First stop band for sound in a laminate of four layers

Longitudinal waves cross an infinite laminate of period 1, obeying −(p u′)′ = λ w u with λ = (2πν)². Its layers have thicknesses d = 0.2, 0.1, 0.5 and 0.2, moduli p = 4, 2, 20 and 10, and densities w = 5, 1, 3 and 1. Bound the frequencies ν₁ and ν₂ at the edges of the first gap.

Bounds are rounded outwards (lower ones down, upper ones up). Percentages come from the printed numbers, and those after “at least” are rounded down.

The edges are the two lowest antiperiodic eigenvalues λⱼ = 1/xⱼ, and by Hadamard's theorem the period's transfer matrix has (2 + tr T)/4 = Π(1 − λxⱼ). A layer with r = d/p, m = wd and φ² = λrm multiplies (u, pu′) by [[cos φ, r sin φ/φ], [−λm sin φ/φ, cos φ]]. The running product T is a power series with exact rational coefficients, shown here cut short and rounded:

through layer | r | m | T₁₁ | T₁₂ | T₂₁ | T₂₂
1 | 0.05 | 1 | 1 − 0.025λ + 0.00010417λ² | 0.05 − 0.00041667λ | −λ + 0.0083333λ² | 1 − 0.025λ + 0.00010417λ²
2 | 0.05 | 0.1 | 1 − 0.0775λ + 0.00062604λ² | 0.1 − 0.0018333λ | −1.1λ + 0.013417λ² | 1 − 0.0325λ + 0.00021354λ²
3 | 0.025 | 1.5 | 1 − 0.12375λ + 0.0026451λ² | 0.125 − 0.0046771λ | −2.6λ + 0.15967λ² | 1 − 0.20125λ + 0.0045690λ²
4 | 0.02 | 0.2 | 1 − 0.17775λ + 0.0061212λ² | 0.145 − 0.0089654λ | −2.8λ + 0.18975λ² | 1 − 0.22825λ + 0.0059243λ²

The full, unrounded product has
(2 + tr T)/4 ≈ 1 − 0.1015 λ + 0.003011370 λ² − 3.262420×10⁻⁵ λ³ + 1.833405×10⁻⁷ λ⁴ − 6.309373×10⁻¹⁰ λ⁵ + …

The xⱼ are the Green's operator's eigenvalues, all positive, and Newton's identities give its traces sₙ = Σ xⱼⁿ:
s₁ = Σr Σm/4 = 0.145×2.8/4 = 0.1015
s₂ ≈ 0.1015 s₁ − 0.003011370 × 2 ≈ 0.004279510
s₃ ≈ 0.1015 s₂ − 0.003011370 s₁ + 3.262420×10⁻⁵ × 3 ≈ 0.0002265888
s₄ ≈ 0.1015 s₃ − 0.003011370 s₂ + 3.262420×10⁻⁵ s₁ − 1.833405×10⁻⁷ × 4 ≈ 1.268957×10⁻⁵
s₅ ≈ 0.1015 s₄ − 0.003011370 s₃ + 3.262420×10⁻⁵ s₂ − 1.833405×10⁻⁷ s₁ + 6.309373×10⁻¹⁰ × 5 ≈ 7.298099×10⁻⁷

Since x₁ ≤ s₁, ν₁ ≥ 0.499 (Lyapunov, Krein). The ratio sₙ/sₙ₋₁ bounds x₁ from below, being a weighted mean of the xⱼ. Likewise the roots of (s₃ − xs₂)(s₅ − xs₄) = (s₄ − xs₃)² are Ritz values, and bound x₁ and x₂ from below. From these s₂ to s₅, x² − 0.0836797x + 0.00146543 ≈ 0, so x₁ ≥ 0.058726 and x₂ ≥ 0.0249. Each leaves less of s₅ for the other: x₁⁵ + x₂⁵ ≤ s₅, with x₂ ≤ x₁, gives x₁ ≤ 0.059088 and x₂ ≤ 0.0316. The exact traces confirm all four. Without rounding, in terms of ν = 1/(2π√x), and ending at other traces, against a true gap of about 0.29998 (uncertified, from the roots of 2 + tr T):

last trace | ν₁ | ν₂ | share of the gap proved
1 | ≥ 0.499 | ≥ 0.706 | none
2 | [0.622, 0.776] | ≥ 0.739 | none
3 | [0.644, 0.692] | ≥ 0.769 | 25.7%
4 | [0.651, 0.668] | [0.807, 1.509] | 46.3%
5 | [0.6547, 0.6568] | [0.895, 1.008] | 79.4%
6 | [0.65532, 0.65547] | [0.943, 0.962] | 95.8%
7 | [0.6553725, 0.6553814] | [0.9537, 0.9563] | 99.4%
8 | [0.6553753, 0.6553759] | [0.95512, 0.95548] | 99.9%
9 | [0.6553754, 0.6553756] | [0.955324, 0.955374] | 99.99%

Nine traces take 15 ms and forbid 0.6553756 < ν < 0.955324, a band 37% as wide as its central frequency. By their upper bounds, the two edges supply at least 58% and 27% of s₁, and 90% and 9.4% of s₃. The travel time is Σ√(rm) ≈ 0.2236 + 0.07071 + 0.1936 + 0.06325, so Bragg's condition gives ν ≈ 0.907, inside the gap.